The spinless Salpeter equation for a particle of mass 0.5 in a potential that changes its power

In the continuum in three dimensions (ħ = c = 1), H = √(p² + 0.25) + V(r), with V = 0.5√(1 + r). Bound the lowest level E for ℓ = 0, 1 and 3. Gaps are relative to the kinetic energy, without the rest mass.

Bounds are rounded outwards (lower ones down, upper ones up). Gaps and other percentages come from the printed numbers.

Two local substitutes for the root give lower bounds. One is Herbst's inequality, which in the sector ℓ is |p| ≥ C/r with C = 2Γ(ℓ/2 + 1)²/Γ(ℓ/2 + ½)². It's applied after √(p² + 0.25) ≥ s|p| + 0.5√(1 − s²) for any s in [0, 1]. The other uses that the square root is operator monotone: for any φ(r), 0.25 + p² ≥ M = 0.25 + φ′ + (2ℓ + 2)φ/r − φ², so H ≥ V + √M if M ≥ 0. From above, the root lies below each tangent (0.25 + p² + μ²)/(2μ), which gives a Schrödinger operator, and Ritz's method can take it exactly in momentum space. All bounds are proved in interval arithmetic. Brackets show the gap to the best bound on the other side.

For ℓ = 0, where the kinetic energy is about 0.205 (uncertified):
- With C = 2/π and s = 0.63, V + 0.63C/r ≥ 1.0568, with its minimum at r ≈ 1.6, and the mass adds about 0.3883, so E ≥ 1.445 (98%).
- φ = 0.32r e^(−0.2r) gives M = 0.25 + 0.96e^(−0.2r) − 0.064r e^(−0.2r) − 0.1024r²e^(−0.4r) and E ≥ 1.596 (24%), tightest at r ≈ 0 and 4.7.
- φ = 0.13r e^(−0.2r) + 0.44r/(2 + r) gives M = 0.25 + 0.39e^(−0.2r) − 0.026r e^(−0.2r) + 1.32/(2 + r) − 0.0169r²e^(−0.4r) − 0.1144r²e^(−0.2r)/(2 + r) − 0.44r/(2 + r)² − 0.1936r²/(2 + r)² and E ≥ 1.635 (5.2%), tightest at r ≈ 3.0.
- The best φ solves a Klein–Gordon problem: a validated node count shows 0.25 + p² ≥ max(1.6409 − V, 0)², so E ≥ 1.6409 (2.4%).
- The nonrelativistic tangent μ = 0.5 adds 0.5 to the level of p² + V, at most 1.19443, so E ≤ 1.6945 (26%).
- The tangent μ = 0.7 adds about 0.52857 to the level of p²/1.4 + V, at most 1.13377, so E ≤ 1.6624 (10%).
- The radial function e^(−0.55r) has ⟨V⟩ ≈ 0.94539 and ⟨p²⟩ = 0.3025, so Jensen's inequality would put its kinetic term below 0.74331. Its momentum density, ∝ p²/(p² + 0.3025)⁴, gives about 0.70878, so E ≤ 1.6542 (6.5%).
- Polynomials of 4, 6 and 8 terms times e^(−1.2r) give E ≤ 1.645927, 1.645730 and 1.645729 (1.0 s).
So 1.6409 ≤ E ≤ 1.645729, a gap of 2.4%. The last Ritz step gained under 0.1% of that.

For ℓ = 1, where the kinetic energy is about 0.270 (uncertified):
- With C = π/2 and s = 0.72, V + 0.72C/r ≥ 1.3769, with its minimum at r ≈ 3.0, and the mass adds about 0.3470, so E ≥ 1.723 (53%).
- φ = 0.31r e^(−0.2r) gives M = 0.25 + 1.55e^(−0.2r) − 0.062r e^(−0.2r) − 0.0961r²e^(−0.4r) and E ≥ 1.839 (10%), tightest at r ≈ 0 and 4.5.
- φ = 0.12r e^(−0.2r) + 0.5r/(2 + r) gives M = 0.25 + 0.6e^(−0.2r) − 0.024r e^(−0.2r) + 2.5/(2 + r) − 0.0144r²e^(−0.4r) − 0.12r²e^(−0.2r)/(2 + r) − 0.5r/(2 + r)² − 0.25r²/(2 + r)² and E ≥ 1.850 (6.3%), tightest at r ≈ 4.0.
- The best φ gives E ≥ 1.8639 (1.1%).
- The nonrelativistic tangent μ = 0.5 adds 0.5 to the level of p² + V, at most 1.43569, so E ≤ 1.9357 (27%).
- The tangent μ = 0.77 adds about 0.54734 to the level of p²/1.54 + V, at most 1.33528, so E ≤ 1.8827 (7.0%).
- The radial function r e^(−0.63r) has ⟨V⟩ ≈ 1.09743 and ⟨p²⟩ = 0.3969, so Jensen's inequality would put its kinetic term below 0.80431. Its momentum density, ∝ p⁴/(p² + 0.3969)⁶, gives about 0.77572, so E ≤ 1.8732 (3.4%).
- Polynomials of 4, 6 and 8 terms times r e^(−r) give E ≤ 1.866957, 1.866956 and 1.866956 (1.1 s).
So 1.8639 ≤ E ≤ 1.866956, a gap of 1.1%. The last Ritz step gained under 0.1% of that.

For ℓ = 3, where the kinetic energy is about 0.363 (uncertified):
- With C = 9π/8 and s = 0.8, V + 0.8C/r ≥ 1.7884, with its minimum at r ≈ 5.3, and the mass adds about 0.3000, so E ≥ 2.088 (26%).
- φ = 7r/(25 + r²) gives M = 0.25 + 63/(25 + r²) − 63r²/(25 + r²)² and E ≥ 2.142 (11%), tightest at r ≈ 6.3.
- φ = 3r/(25 + r²) + 0.5r/(2 + r) gives M = 0.25 + 4.5/(2 + r) + 27/(25 + r²) − 0.5r/(2 + r)² − 0.25r²/(2 + r)² − 3r²/((2 + r)(25 + r²)) − 15r²/(25 + r²)² and E ≥ 2.160 (6.5%), tightest at r ≈ 6.0.
- The best φ gives E ≥ 2.1821 (0.45%).
- The nonrelativistic tangent μ = 0.5 adds 0.5 to the level of p² + V, at most 1.78695, so E ≤ 2.2870 (29%).
- The tangent μ = 0.86 adds about 0.57535 to the level of p²/1.72 + V, at most 1.62194, so E ≤ 2.1973 (4.2%).
- The radial function r³ e^(−0.73r) has ⟨V⟩ ≈ 1.32482 and ⟨p²⟩ = 0.5329, so Jensen's inequality would put its kinetic term below 0.88482. Its momentum density, ∝ p⁸/(p² + 0.5329)¹⁰, gives about 0.86292, so E ≤ 2.1878 (1.6%).
- Polynomials of 4, 6 and 8 terms times r³ e^(−r) give E ≤ 2.183719, 2.183718 and 2.183718 (1.2 s).
So 2.1821 ≤ E ≤ 2.183718, a gap of 0.45%. The last Ritz step gained under 0.1% of that.

The step from ℓ = 0 to ℓ = 1 is therefore between 0.2181 and 0.2261.